Magnetization curves of an Ising model on the simple cubic lattice, with J₁, J₂, J₃, J₄ and J₅

The infinite simple cubic lattice consists of the integer points (x, y, z), with metric R² = x² + y² + z². Each site has a spin σ = ±1, and H = Σ J σᵢσⱼ, counting each pair once, with couplings labelled by symmetry class.

class | R² | example | pairs per site
1 | 1 | (0,0,0) to (1,0,0) | 3
2 | 2 | (0,0,0) to (1,1,0) | 6
3 | 3 | (0,0,0) to (1,1,1) | 4
4 | 4 | (0,0,0) to (2,0,0) | 3
5 | 5 | (0,0,0) to (2,1,0) | 12

Bound the least energy per site E₀ at each magnetization M from 0 to 1/4, for (J₁, J₂, J₃, J₄, J₅) = (6, 4, 2, 1, 1).

With spatial averages M = ⟨σ⟩ and C = ⟨σᵢσⱼ⟩, the energy per site is E = 3J₁C₁ + 6J₂C₂ + 4J₃C₃ + 3J₄C₄ + 12J₅C₅. An inequality that holds in every state of a small cluster can be averaged over all the cluster's symmetry images. That makes it a linear constraint on these moments in any configuration, periodic or not. Below, a, b, c, … are the values on a cluster's sites, in order, and brackets give the classes of their pairs. Coexisting domains of two structures attain the chord between their points (M, E). Kanamori's method proves a chord to be E₀ by writing E minus the chord as a sum of nonnegative terms.

For (6, 4, 2, 1, 1), E = 18C₁ + 24C₂ + 8C₃ + 3C₄ + 12C₅. A search of periodic cells suggests these structures, with moments (M, C₁, C₂, C₃, C₄, C₅):
I: σ = −1 only where x + y + z ≡ 0 mod 2 (2-site cell, rock-salt order); (0, −1, 1, −1, 1, −1); E = −11
II: σ = −1 only where 3x + 5y − z ≡ 0, 2, 4, 6, 8 mod 12 (12-site cell); (1/6, −2/3, 2/3, −2/3, 2/3, −2/3); E = −22/3
III: σ = −1 only at (0,0,0), (0,1,1), (0,0,2), with periods (2,0,0), (0,2,0), (1,1,2) (8-site cell); (1/4, −1/2, 1/2, −1/2, 5/6, −1/2); E = −9/2

On the 6-site cluster a (0,0,−1), b (0,−1,0), c (−1,0,0), d (1,1,0), e (1,0,1), f (0,1,1) [ab, ac, bc, de, df, ef in class 2; ad, be, cf in 3; ae, af, bd, bf, cd, ce in 5], ⟨(a+b+c+d+e+f−1)²⟩ = 7 − 12M + 12C₂ + 6C₃ + 12C₅ ≥ 1, as the sum is odd, so L₁ = 1 − 2M + 2C₂ + C₃ + 2C₅ ≥ 0.
On the 6-site cluster a (1,−1,0), b (0,0,0), c (1,0,0), d (2,0,0), e (0,1,0), f (2,1,0) [ac, bc, be, cd, df in 1; ab, ad, ce, cf in 2; bd, ef in 4; ae, af, bf, de in 5], ⟨(a+b+c+d+e+f−1)²⟩ = 7 − 12M + 10C₁ + 8C₂ + 4C₄ + 8C₅ ≥ 1, so L₂ = 3 − 6M + 5C₁ + 4C₂ + 2C₄ + 4C₅ ≥ 0.
On the cube a (0,0,0), b (1,0,0), c (0,1,0), d (1,1,0), e (0,0,1), f (1,0,1), g (0,1,1), k (1,1,1), add these lines, whose means follow the arrows:
  −(a + b + c + d + e + f + g + k) → −8M
  ab + ac + ae + bd + bf + cd + cg + dk + ef + eg + fk + gk → 12C₁
  ad + af + ag + bc + be + bk + ce + ck + df + dg + ek + fg → 12C₂
  ak + bg + cf + de → 4C₃
Over 2⁸ states the least sum is −4, so L₃ = 1 − 2M + 3C₁ + 3C₂ + C₃ ≥ 0.
On a (0,0,−1), b (1,0,−1), c (0,−1,0), d (1,−1,0), e (−1,0,0), f (2,0,0), g (0,1,0), k (1,1,0), l (0,0,1), m (1,0,1), add:
  −4(e + f) − 5(a + b + c + d + g + k + l + m) → −48M
  4(ab + cd + gk + lm) → 16C₁
  4(ac + ag + bd + bk + cl + dm + gl + km) + 3(ae + bf + ce + df + eg + el + fk + fm) → 56C₂
  4(ad + ak + bc + bg + cm + dl + gm + kl) → 32C₃
  4(al + bm + cg + dk) → 16C₄
  4(af + am + be + bl + cf + ck + de + dg + ek + em + fg + fl) → 48C₅
Over 2¹⁰ states the least sum is −24, so L₄ = 3 − 6M + 2C₁ + 7C₂ + 4C₃ + 2C₄ + 6C₅ ≥ 0.
Chord I–II is exact, as E − (22M − 11) = (21/8)L₁ + (9/8)L₂ + (31/8)L₃ + (3/8)L₄ ≥ 0.
On (0,0,0), (2,1,0) [in class 5], L₅ = ⟨(1−a)(1−b)⟩ = 1 − 2M + C₅ ≥ 0.
On a (−1,−1,0), b (0,0,0), c (1,0,0), d (0,1,0) [bc, bd in 1; ab, cd in 2; ac, ad in 5], ⟨(a+b+c+d−1)²⟩ = 5 − 8M + 4C₁ + 4C₂ + 4C₅ ≥ 1, so L₆ = 1 − 2M + C₁ + C₂ + C₅ ≥ 0.
On a (0,0,−1), b (0,−1,0), c (−1,0,0), d (0,0,0), e (1,0,0), f (0,1,0), g (1,1,0), k (0,0,1), l (1,0,1), m (0,1,1), add:
  −7(a + b + c + e + f + k) − 9(d + g + l + m) → −78M
  4(ad + bd + cd + de + df + dk + eg + el + fg + fm + kl + km) → 48C₁
  5(dg + dl + dm + gl + gm + lm) + 3(ab + ac + ae + af + bc + be + bk + cf + ck + ef + ek + fk) → 66C₂
  4(ag + bl + cm + em + fl + gk) → 24C₃
  3(ak + bf + ce) → 9C₄
  4(al + am + bg + bm + cg + cl) → 24C₅
Over 2¹⁰ states the least sum is −27, so L₇ = 9 − 26M + 16C₁ + 22C₂ + 8C₃ + 3C₄ + 8C₅ ≥ 0.
Chord II–III is exact, as E − (34M − 13) = 2L₅ + 2L₆ + L₇ ≥ 0.

So in a field, with energy E − hM, M = 0 for 0 < h < 22 and M = 1/6 for 22 < h < 34. A linear program at fixed M also bounds E₀, starting from the range that the one-site moment leaves each term alone (Fréchet's inequalities). The table gives its bound at the M of I, II and III as larger clusters are admitted, and the worst gap there, relative to the 11 by which I beats a random arrangement with the same M, which has E = 0.

M | 0 | 1/6 | 1/4 | gap
each term alone (Fréchet) | −65 | −130/3 | −65/2 | 491%
plus L on ≤ 4 sites | −41 | −82/3 | −41/2 | 273%
plus L on ≤ 6 sites | −35 | −70/3 | −35/2 | 218%
plus L on ≤ 8 sites | −61/5 | −122/15 | −61/10 | 15%
plus L on ≤ 10 sites | −11 | −22/3 | −9/2 | 0

The searches whose results were kept took 0.5 s, with candidate clusters and inequalities already listed.